Sturmian bounds for H₅⁴⁺ as a piece of the body-centred cubic lattice

Nuclei 1–5, each of charge 1, are fixed at (0,0,0), (1,1,1), (2,2,0), (2,2,2) and (3,3,3), in units of 2/√3. An electron in ℝ³, at distances r₁, …, r₅ from them, has H = −½Δ − 1/r₁ − … − 1/r₅ in atomic units. We enclose its ground energy E.

Bounds are rounded outwards (lower ones down, upper ones up), and the ratios Mv/v up for E's lower bound and down for its upper one. Gaps and percentages of −E come from the printed bounds.

The point group is Cs, and no two sites are equivalent. The table gives the distances Rᵢⱼ, the potential of the other charges Zⱼ, and ⟨H⟩ (rounded up) in each nucleus's own 1s orbital. Distances, overlaps and matrices are shown rounded, but used unrounded.
site | to 1 | to 2 | to 3 | to 4 | to 5 | Σ Zⱼ/Rᵢⱼ | 1s energy
1 | 0 | 2 | 3.27 | 4 | 6 | 1.22 | −1.69
2 | 2 | 0 | 2 | 2 | 4 | 1.75 | −2.16
3 | 3.27 | 2 | 0 | 2.31 | 3.83 | 1.50 | −1.95
4 | 4 | 2 | 2.31 | 0 | 2 | 1.68 | −2.11
5 | 6 | 4 | 3.83 | 2 | 0 | 1.18 | −1.64
Site 2 gives E ≤ −2.16, and merging all 5 units of charge gives E ≥ −12.5.

In the inner product of −½Δ + k²/2, k/rᵢ = Σₙ Pᵢₙ/n, where Pᵢₙ projects on the n² Sturmians of shell n about site i (hydrogen orbitals, all with exponent k). So H ≥ −k²/2 exactly when K = Σ ZᵢPᵢₙ/n is at most k (Birman–Schwinger). Past shell N, replacing 1/n by 1/(N+1) raises K and gives a lower bound on E, while replacing it by 0 gives an upper bound. As Σₙ Pᵢₙ = 1, either leaves a finite matrix.

For N = 1, K ≤ 2.5 + ½Σ ZᵢPᵢ₁, and that sum's nonzero eigenvalues are those of Mᵢⱼ = S(Rᵢⱼ)Zⱼ, with the overlap S(R) = (1+kR)e^(−kR). For a positive v, the top one lies between the least and greatest (Mv)ᵢ/vᵢ (Collatz–Wielandt). At k = 3.05, S(2) = 0.016, S(2.31) = 0.0070, S(3.27) = 0.00052 and the rest are under 0.0005. Here are M and a v:
M | 1 | 2 | 3 | 4 | 5 | v | Mv/v
1 | 1 | 0.016 | 0.001 | <0.001 | <0.001 | 1 | 1.017
2 | 0.016 | 1 | 0.016 | 0.016 | <0.001 | 1 | 1.048
3 | 0.001 | 0.016 | 1 | 0.007 | <0.001 | 1 | 1.024
4 | <0.001 | 0.016 | 0.007 | 1 | 0.016 | 1 | 1.039
5 | <0.001 | <0.001 | <0.001 | 0.016 | 1 | 1 | 1.017
So K ≤ 2.5 + 1.048/2 ≤ 3.05, and E ≥ −4.65125.
For the upper bound, K ≥ Σ ZᵢPᵢ₁. At k = 1.45, S(2) = 0.215, S(2.31) = 0.153, S(3.27) = 0.050, S(3.83) = 0.025, S(4) = 0.021 and S(6) = 0.0016. Here are M and a v:
M | 1 | 2 | 3 | 4 | 5 | v | Mv/v
1 | 1 | 0.215 | 0.050 | 0.021 | 0.002 | 4 | 1.542
2 | 0.215 | 1 | 0.215 | 0.215 | 0.021 | 8 | 1.466
3 | 0.050 | 0.215 | 1 | 0.153 | 0.025 | 6 | 1.514
4 | 0.021 | 0.215 | 0.153 | 1 | 0.215 | 7 | 1.510
5 | 0.002 | 0.021 | 0.025 | 0.215 | 1 | 4 | 1.456
So K reaches 1.456 ≥ 1.45, and E ≤ −1.05125.

More shells, with k tuned, give these bounds in interval arithmetic. Only functions invariant under Cs are needed, as the ground state is positive.
N | functions | tail 5/(N+1) | lower | upper | gap/(−E) | time
1 | 5 | 5/2 | −4.56 | −1.08 | 148% | 60 ms
2 | 20 | 5/3 | −2.95 | −1.54 | 60% | 50 ms
3 | 50 | 5/4 | −2.54 | −1.93 | 26% | 70 ms
4 | 100 | 1 | −2.43 | −2.15 | 12% | 70 ms
6 | 280 | 5/7 | −2.374 | −2.319 | 2.3% | 0.2 s
8 | 600 | 5/9 | −2.364 | −2.343 | 0.89% | 0.6 s
12 | 1820 | 5/13 | −2.3587 | −2.3523 | 0.27% | 10 s
From N = 8 to 12 the gap falls like N^−2.9. The upper bound passes site 2's −2.16 by N = 6. An uncertified Ritz calculation in 251 Gaussians gives −2.3564.

A cut only misprices the weight beyond it. Here, uncertified, are the N = 12 trial state's weights ⟨Pᵢₙ⟩ in percent, the Gaussians' ⟨1/rᵢ⟩ = −∂E/∂Zᵢ, and the same derivative of the N = 2 lower bound.
site | n=1 | 2 | 3 | 4 | 5 | 6 | n>6 | ⟨1/rᵢ⟩ | at N=2
1 | 2.5 | 8.6 | 22.4 | 30.2 | 20.2 | 7.9 | 8.2 | 0.387 | 0.799
2 | 39.6 | 32.1 | 19.0 | 5.5 | 1.8 | 0.6 | 1.4 | 0.884 | 1.31
3 | 16.9 | 28.4 | 33.0 | 15.2 | 2.6 | 1.5 | 2.4 | 0.646 | 1.01
4 | 27.1 | 28.3 | 26.7 | 12.4 | 2.5 | 0.9 | 2.1 | 0.747 | 1.12
5 | 1.3 | 4.9 | 14.7 | 25.1 | 24.7 | 15.3 | 14.0 | 0.330 | 0.751
So ⟨−½Δ⟩ ≈ −2.356 + 0.387 + 0.884 + 0.646 + 0.747 + 0.330 ≈ 0.64. Cutting only some sites from 8 shells to 2 drops the lower bound from −2.364 to −2.549 for {5} (7.9% of −E), −2.510 for {1} (6.2%), −2.409 for {3} (1.9%), −2.402 for {4} (1.6%) and −2.386 for {2} (0.94%).

Multiplying every length by t, at N = 8, with the nuclear repulsion U ≥ 3.666/t:
t | E | gap/(−E) | E + U at least
0.25 | [−5.8339, −5.8277] | 0.11% | 8.83
0.5 | [−3.8302, −3.8203] | 0.26% | 3.50
0.75 | [−2.904, −2.889] | 0.52% | 1.98
1 | [−2.364, −2.343] | 0.90% | 1.30
1.25 | [−2.011, −1.981] | 1.5% | 0.921
1.5 | [−1.763, −1.723] | 2.3% | 0.681
2 | [−1.447, −1.371] | 5.5% | 0.386
E rises with t (Lieb–Simon), so each row's lower bound holds out to the next, starting from −12.5 at t = 0. That keeps E + U above hydrogen's −0.5 for all t ≤ 2.